Grand potential of free fermions on the bisected hexagonal lattice with two types of bond at T = 1

The infinite bisected hexagonal lattice has sites A to F in each cell (r₁,r₂). With a bare letter meaning cell 0, the bonds of type 1 are the translates of A–B, A–C, A–F(0,−1), B–D(−1,0), B–E, B–E(0,−1), C–D, C–E, C–E(1,−1), D–F, E–F and E–F(−1,0); those of type 2 are the translates of A–E, A–E(0,−1), A–E(1,−1), D–E, D–E(1,0) and D–E(1,−1). Spinless fermions hop with the one-particle matrix h, whose elements are −2 on type 1 and −1 on type 2, with site energies −1 on A, B, C, D, F and 1 on E measured from the chemical potential. With Boltzmann's constant 1, bound W = −1/3 − T ln 2 − Ω, where Ω is the grand potential per site.

Bounds are rounded outwards (lower ones down, upper ones up), and the gaps between them come from the printed numbers.

Over h's eigenvalues ε, Ω = ⟨ε⟩/2 − T⟨ln 2cosh(ε/2T)⟩. So W is the mean of g(x) = ln cosh((1/2)√x) over the spectrum of x = h². As a sum of T ln(1 + x/ν²) over Matsubara frequencies ν, g has derivatives of alternating sign. The absolute entries of h map the site weights (3, 3, 3, 3, 5, 3) to (36, 35, 35, 36, 59, 35), at most 12 times as much, so x ≤ 144.

Summing the squares in a row of hᵏ gives the diagonal of h²ᵏ.
At A and D, h²: 3×2² + 4×1² = 16; h⁴: 16² + 6×8² + 3×6² + 12×2² + 9×1² = 805.
At B, C and F, h²: 4×2² + 1² = 17; h⁴: 17² + 6×8² + 8×4² + 10×2² = 841.
At E, h²: 6×2² + 7×1² = 31; h⁴: 31² + 6×8² + 6×6² + 6×4² + 6×2² = 1681; h⁶: 6×110² + 6×71² + 65² + 6×42² + 6×26² + 6×16² + 18×12² + 12×6² = 126271.

For k = 0, 1, …, the moments mₖ = ⟨xᵏ⟩ begin 1, 19, 969, 73147, 6571153, 644041379, 66325047769, 7048466998347. The means of (144 − x)xᵏ begin 125, 1767, 66389, 3962015, 302204653, 26416910807.

A Gauss, Radau or Lobatto rule replaces the spectrum by a few weighted nodes with the same moments up to order K, fixing none, one or both ends of x's range as nodes. The others are the roots of a polynomial that is orthogonal under the weight which vanishes at those ends. The rule integrates a Hermite interpolant of g, whose remainder has one sign, so rules with a node at 0 give lower bounds and the others upper bounds.
K = 1: Lobatto gives (125/144) g(0) + (19/144) g(144), so W ≥ 0.700.
   Gauss gives g(19), so W ≤ 1.500.
K = 2: Radau gives (32/51) g(0) + (19/51) g(51), so W ≥ 1.072.
   Radau gives 0.962545 g(1767/125) + 0.0374546 g(144) ≈ 1.1645 + 0.1988, so W ≤ 1.364.
K = 3: Lobatto gives 0.5415 g(0) + 0.44190 g(37.57) + 0.016648 g(144) ≈ 0 + 1.049 + 0.088, so W ≥ 1.137.
   Gauss, from the roots of 38x² − 3421x + 28177, gives 0.86288 g(9.1707) + 0.13712 g(80.856) ≈ 0.7492 + 0.5215, so W ≤ 1.271.
K = 4: Radau, from the roots of 28177x² − 3373279x + 63560228, gives 0.4212 g(0) + 0.5041 g(23.43) + 0.07467 g(96.29) ≈ 0 + 0.8746 + 0.3146, so W ≥ 1.189.
   Radau, from the roots of 323521x² − 23621407x + 162086324, gives 0.8140 g(7.667) + 0.17824 g(65.347) + 0.007717 g(144) ≈ 0.6123 + 0.5969 + 0.0410, so W ≤ 1.251.

Gaps are relative to the last row's midpoint, W ≈ 1.22, and some odd K are skipped.
K | W ≥ | W ≤ | gap/W
5 | 1.199 | 1.231 | 2.6%
6 | 1.211 | 1.226 | 1.2%
7 | 1.2137 | 1.2215 | 0.64%
8 | 1.2164 | 1.2204 | 0.33%
10 | 1.2177 | 1.2189 | 0.098%
12 | 1.21816 | 1.21847 | 0.025%
14 | 1.218262 | 1.218348 | 0.0070%
16 | 1.218293 | 1.218318 | 0.0020%
18 | 1.2183038 | 1.2183104 | 0.00054%
20 | 1.2183065 | 1.2183085 | 0.00016%
These rules and 20 exact moments took 0.5 s. The high-temperature series begins with about 2.3750 − 5.0469 + 25.398 − 173.16 ≈ −150.4, with growing terms. At K = 8, knowing only x ≤ 288 gives W ≤ 1.2210, and having no ceiling W ≤ 1.2215, which multiply the gap by 1.2 and 1.3.

Now reverse the hopping's sign on the bond A–E and its translates.
At A, h²: 3×2² + 4×1² = 16; h⁴: 16² + 4×8² + 6² + 4×4² + 12×2² + 9×1² = 669.
At B and C, h²: 4×2² + 1² = 17; h⁴: 17² + 5×8² + 8×4² + 10×2² = 777.
At D, h²: 3×2² + 4×1² = 16; h⁴: 16² + 6×8² + 6² + 2×4² + 12×2² + 9×1² = 765.
At E, h²: 6×2² + 7×1² = 31; h⁴: 31² + 6×8² + 2×6² + 8×4² + 6×2² = 1569.
At F, h²: 4×2² + 1² = 17; h⁴: 17² + 6×8² + 8×4² + 10×2² = 841.
The moments become 1, 19, 2699/3, 58411, 13351187/3, 1115984777/3, …, first differing at m₂. With the same K for both models, it takes K = 14 to prove that this lowers Ω, by W ≥ 1.218356 against the old bound, W ≤ 1.218348.